Closed walks for free fermions on a graph of twelve sites and twelve bonds

Each site has one fermion mode, and the number of particles is free. Enclose the lowest eigenvalue E₀ of
  (a) H = (−c₁†c₂ − c₂†c₃ − c₂†c₄ − c₃†c₅ − c₄†c₆ − c₅†c₇ − c₅†c₈ − c₆†c₉ − c₆†c₁₀ − c₈†c₁₁ − c₁₀†c₁₁ − c₁₁†c₁₂ + h.c.) + 2c₁†c₁ + 2c₂†c₂ + c₃†c₃ + c₄†c₄ + 2c₅†c₅ + 2c₆†c₆ + 2c₇†c₇ + c₈†c₈ + 2c₉†c₉ + c₁₀†c₁₀ + 2c₁₁†c₁₁ + 2c₁₂†c₁₂
  (b) H = (−c₁†c₂ − c₂†c₃ − c₂†c₄ − c₃†c₅ − c₄†c₆ − c₅†c₇ − c₅†c₈ − c₆†c₉ − c₆†c₁₀ − c₈†c₁₁ − c₁₀†c₁₁ − c₁₁†c₁₂ + h.c.)
  (c) H = (−2c₁†c₂ + c₂†c₃ + c₂†c₄ + c₃†c₅ + c₄†c₆ − 2c₅†c₇ + c₅†c₈ − 2c₆†c₉ + c₆†c₁₀ + c₈†c₁₁ + c₁₀†c₁₁ − 2c₁₁†c₁₂ + h.c.)

Bounds, including intermediate ones, are rounded outwards (lower ones down, upper ones up). Percentages come from the rounded numbers as printed.

(a) Let T be the one-particle matrix. Filling its negative levels gives E₀ = (tr T − S)/2, with S = tr |T|. S is bounded through the traces of powers of T, which are sums over closed walks. Here tr T = 20. Applied to each site's unit vector, T, T² and T³ give
  site 1 (and 7, 9, 12, in another order): (2, −1, 0, 0, 0, 0, 0, 0, 0, 0, 0, 0), (5, −4, 1, 1, 0, 0, 0, 0, 0, 0, 0, 0), (14, −15, 5, 5, −1, −1, 0, 0, 0, 0, 0, 0)
  site 2 (and 5, 6, 11): (−1, 2, −1, −1, 0, 0, 0, 0, 0, 0, 0, 0), (−4, 7, −3, −3, 1, 1, 0, 0, 0, 0, 0, 0), (−15, 24, −11, −11, 5, 5, −1, −1, −1, −1, 0, 0)
  site 3 (and 4, 8, 10): (0, −1, 1, 0, −1, 0, 0, 0, 0, 0, 0, 0), (1, −3, 3, 1, −3, 0, 1, 1, 0, 0, 0, 0), (5, −11, 9, 4, −11, −1, 5, 4, 0, 0, −1, 0)
Their squared norms add up to tr T² = 4·5 + 4·7 + 4·3 = 60, tr T⁴ = 4·43 + 4·85 + 4·31 = 636 and tr T⁶ = 4·473 + 4·1097 + 4·407 = 7908. By Hölder's inequality, √((tr T²)³/tr T⁴) ≤ S ≤ √(n tr T²) for n sites. That is √(60³/636) ≤ S ≤ √(12·60), or 18.4288 ≤ S ≤ 26.8329.

By the rows' sums of absolute values, every level has a size x between 0 and 5. Sum over the levels a polynomial that is nonnegative there, and whose only odd power is x:
  (x − 2)²(5 − x)(x + 9) = −x⁴ + 57x² − 196x + 180, so S ≤ (−636 + 57·60 + 180·12)/196 = 1236/49 ≤ 25.2245
  (x² − 5x + 5)²(x² + 10x + 30) = x⁶ − 35x⁴ + 575x² − 1250x + 750, so S ≤ (7908 − 35·636 + 575·60 + 750·12)/1250 = 23.3184
  x(x − 3)²(5 − x)(11x² + 121x + 384) = −11x⁶ + 518x⁴ − 9531x² + 17280x, so S ≥ (11·7908 − 518·636 + 9531·60)/17280 = 305/16 = 19.0625
Finally, E₀ = (20 − S)/2.

Hence −1.6592 ≤ E₀ ≤ 0.4688, a gap of 22% of the upper bound's depth below the spectrum's mean (at 10). Numerically (uncertified) E₀ ≈ −1.0494, so the upper bound has 71% of the slack.

(b) Here tr T = 0. Applied to each site's unit vector, T, T² and T³ give
  site 1 (and 7, 9, 12): (0, −1, 0, 0, 0, 0, 0, 0, 0, 0, 0, 0), (1, 0, 1, 1, 0, 0, 0, 0, 0, 0, 0, 0), (0, −3, 0, 0, −1, −1, 0, 0, 0, 0, 0, 0)
  site 2 (and 5, 6, 11): (−1, 0, −1, −1, 0, 0, 0, 0, 0, 0, 0, 0), (0, 3, 0, 0, 1, 1, 0, 0, 0, 0, 0, 0), (−3, 0, −4, −4, 0, 0, −1, −1, −1, −1, 0, 0)
  site 3 (and 4, 8, 10): (0, −1, 0, 0, −1, 0, 0, 0, 0, 0, 0, 0), (1, 0, 2, 1, 0, 0, 1, 1, 0, 0, 0, 0), (0, −4, 0, 0, −4, −1, 0, 0, 0, 0, −1, 0)
So tr T² = 4 + 4·3 + 4·2 = 24, tr T⁴ = 4·3 + 4·11 + 4·8 = 88 and tr T⁶ = 4·11 + 4·45 + 4·34 = 360. By Hölder's inequality, √(24³/88) ≤ S ≤ √(12·24), or 12.5335 ≤ S ≤ 16.9706.

Now x ≤ 3:
  (2x − 3)²(3 − x)(x + 6) = −4x⁴ + 99x² − 243x + 162, so S ≤ (−4·88 + 99·24 + 162·12)/243 = 3968/243 ≤ 16.3293
  (2x² − 5x + 2)²(4x² + 20x + 29) = 16x⁶ − 152x⁴ + 573x² − 500x + 116, so S ≤ (16·360 − 152·88 + 573·24 + 116·12)/500 = 15.056
  x(x − 2)²(3 − x)(7x² + 49x + 100) = −7x⁶ + 131x⁴ − 1012x² + 1200x, so S ≥ (7·360 − 131·88 + 1012·24)/1200 = 191/15 ≥ 12.7333
Finally, E₀ = −S/2.

Hence −7.528 ≤ E₀ ≤ −6.3666, a gap of 18% of the upper bound's depth below the spectrum's mean (at 0). Numerically E₀ ≈ −6.7002, so the lower bound has 71% of the slack.

(c) Here tr T = 0. Applied to each site's unit vector, T, T² and T³ give
  site 1 (and 7, 9, 12): (0, −2, 0, 0, 0, 0, 0, 0, 0, 0, 0, 0), (4, 0, −2, −2, 0, 0, 0, 0, 0, 0, 0, 0), (0, −12, 0, 0, −2, −2, 0, 0, 0, 0, 0, 0)
  site 2 (and 5, 6, 11): (−2, 0, 1, 1, 0, 0, 0, 0, 0, 0, 0, 0), (0, 6, 0, 0, 1, 1, 0, 0, 0, 0, 0, 0), (−12, 0, 7, 7, 0, 0, −2, 1, −2, 1, 0, 0)
  site 3 (and 4, 8, 10): (0, 1, 0, 0, 1, 0, 0, 0, 0, 0, 0, 0), (−2, 0, 2, 1, 0, 0, −2, 1, 0, 0, 0, 0), (0, 7, 0, 0, 7, 1, 0, 0, 0, 0, 1, 0)
So tr T² = 4·4 + 4·6 + 4·2 = 48, tr T⁴ = 4·24 + 4·38 + 4·14 = 304 and tr T⁶ = 4·152 + 4·252 + 4·100 = 2016. By Hölder's inequality, √(48³/304) ≤ S ≤ √(12·48), or 19.0732 ≤ S ≤ 24.

Now x ≤ 4:
  (x − 2)²(4 − x)(x + 8) = −x⁴ + 44x² − 144x + 128, so S ≤ (−304 + 44·48 + 128·12)/144 = 209/9 ≤ 23.2223
  (2x² − 7x + 5)²(4x² + 28x + 59) = 16x⁶ − 272x⁴ + 2211x² − 3430x + 1475, so S ≤ (16·2016 − 272·304 + 2211·48 + 1475·12)/3430 ≤ 21.3983
  x(2x − 5)²(4 − x)(36x² + 324x + 845) = −144x⁶ + 4504x⁴ − 56325x² + 84500x, so S ≥ (144·2016 − 4504·304 + 56325·48)/84500 ≥ 19.2270
Finally, E₀ = −S/2.

Hence −10.6992 ≤ E₀ ≤ −9.6135, a gap of 11% of the upper bound's depth below the spectrum's mean (at 0). Numerically E₀ ≈ −9.7274, so the lower bound has 90% of the slack.